How low can the lattice energy of rigid-ion CsLiCl₂ be, over all crystal structures?

Ions are modelled as classical hard spheres with central point charges: Cs⁺ of radius 1.7 Å, Li⁺ of radius 0.75 Å and Cl⁻ of radius 1.8 Å. Two ions that don't overlap have the energy Z_i Z_j/r, with r in Å, so the unit is e²/(4πε₀ Å), about 14.4 eV. The radii only define a model, which needn't reproduce a real compound. Bound E₀, the infimum of the Ewald energy per formula unit over all periodic arrangements with the composition CsLiCl₂, at any density and with any cell.

Bounds are rounded outwards (lower ones down, upper ones up), and the separate crystals' energies up. Gaps come from the printed bounds, as does the final percentage saved, which is rounded up.

Onsager spreads each charge over its ion's surface. By Newton's theorem no pair energy changes, and the total with the self-energies Z²/(2R) is a nonnegative field energy. So E₀ ≥ −(1/1.7 + 1/0.75 + 2/1.8)/2 ≈ −(0.5882 + 1.3333 + 1.1111)/2 ≥ −1.517. Shells of like sign may overlap, since that only lowers their repulsion. So the cations' shells can grow by δ if the anions' shrink by δ. The best δ solves 1/(1.7 + δ)² + 1/(0.75 + δ)² = 2/(1.8 − δ)², and δ = 0.39 gives E₀ ≥ −(1/2.09 + 1/1.14 + 2/1.41)/2 ≈ −(0.4785 + 0.8772 + 1.4184)/2 ≥ −1.388.

The contact distances are Cs–Cs 3.4, Cs–Li 2.45, Cs–Cl 3.5, Li–Li 1.5, Li–Cl 2.55, Cl–Cl 3.6, and the radius ratios are 0.94 and 0.42. Each structure type (or its antitype) below has its free parameters tuned within a range and is shrunk until ions touch. Only the nearest shells are listed.
type | Cl around Cs | Cl around Li | touching, to 0.5% | volume (Å³) | E, at most
α-NaFeO₂ (c/a = 5.84) | 6 at 3.50, 2 at 5.33 | 6 at 2.72, 6 at 4.89 | Cs–Cl, Cl–Cl | 114 | −1.0844
γ-LiFeO₂ (c/a = 1.8) | 4 at 3.50, 2 at 3.67 | 2 at 2.55, 4 at 3.50 | Cs–Cl, Li–Cl | 149 | −1.0723
chalcopyrite (c/a = 1.5) | 4 at 3.50, 4 at 4.92 | 4 at 2.74, 4 at 5.38 | Cs–Cl | 171 | −1.0677
The first is R-3m (hexagonal axes) with a = 4.071 and c/a = 5.841, Cs at (0, 0, 0), Li at (0, 0, 1/2), Cl at (0, 0, 0.224). Separate crystals, CsCl (CsCl type, −0.5036) + LiCl (rock salt type, −0.6853), give −1.1889, which is lower.
The α-NaFeO₂ type lies 0.3036 above the better smearing bound. Overlapping shells account (from unrounded values) for 0.2% (Cs–Cs), and field energy for the rest.

More generally, replace each pair energy by a smooth h_ij(r) that is no larger beyond contact. If the matrix of Fourier transforms ĥ_ij(k) is positive semidefinite, the sum of h over all pairs and self-pairs is a sum of squares over k, so E₀ ≥ −[h_CsCs(0) + h_LiLi(0) + 2h_ClCl(0)]/2. A semidefinite program takes h_ij as a Gaussian-smoothed pair energy plus a polynomial in r² times a Gaussian, and interval arithmetic verifies it. Its dual is the relaxed optimum, a set of neighbour shells (uncertified, and counted only above 0.02 neighbours) that no crystal need have. Gaps are relative to the best lattice energy found.
method | Cl touching Cs | Cl touching Li | h_CsCs(0), h_LiLi(0), h_ClCl(0) | lower bound | gap | seconds (per Gaussian width)
ionic radii | – | – | 0.588, 1.333, 0.556 | −1.517 | 28% | –
shifted radii | – | – | 0.4785, 0.8772, 0.7092 | −1.388 | 17% | –
degree 3 | 6.52 | 11 | 0.4536, 0.8562, 0.6317 | −1.2866 | 8.2% | 1.5
degree 7 | 5.52 | 9.23 | 0.4302, 0.7738, 0.6432 | −1.2452 | 4.7% | 2.5
degree 15 | 5.53 | 9.14 | 0.431, 0.777, 0.638 | −1.2420 | 4.5% | 3.9
degree 23 | 5.54 | 9.13 | 0.4308, 0.7771, 0.6378 | −1.2418 | 4.4% | 7.9
So −1.2418 ≤ E₀ ≤ −1.1889.

nearest shells | relaxed optimum | α-NaFeO₂ type
Cs around Cs | 0.43 at 6.88, 12.9 at 8.12 | 6 at 4.07, 6 at 7.05
Li around Cs | 5.65 at 4.13, 8.06 at 5.74 | 6 at 4.61, 6 at 6.15
Cl around Cs | 5.54 at 3.50, 14.5 at 6.08 | 6 at 3.50, 2 at 5.33
Li around Li | 7.12 at 2.99, 12.7 at 4.66 | 6 at 4.07, 6 at 7.05
Cl around Li | 9.13 at 2.55, 25.1 at 4.94 | 6 at 2.72, 6 at 4.89
Cl around Cl | 10.8 at 3.64, 9.01 at 5.26 | 3 at 3.60, 6 at 4.07
Without the hard cores between like charges, the gap grows by less than a hundredth of itself.

So forming CsLiCl₂ from the separate crystals above can save at most 4.5% of their lattice energy.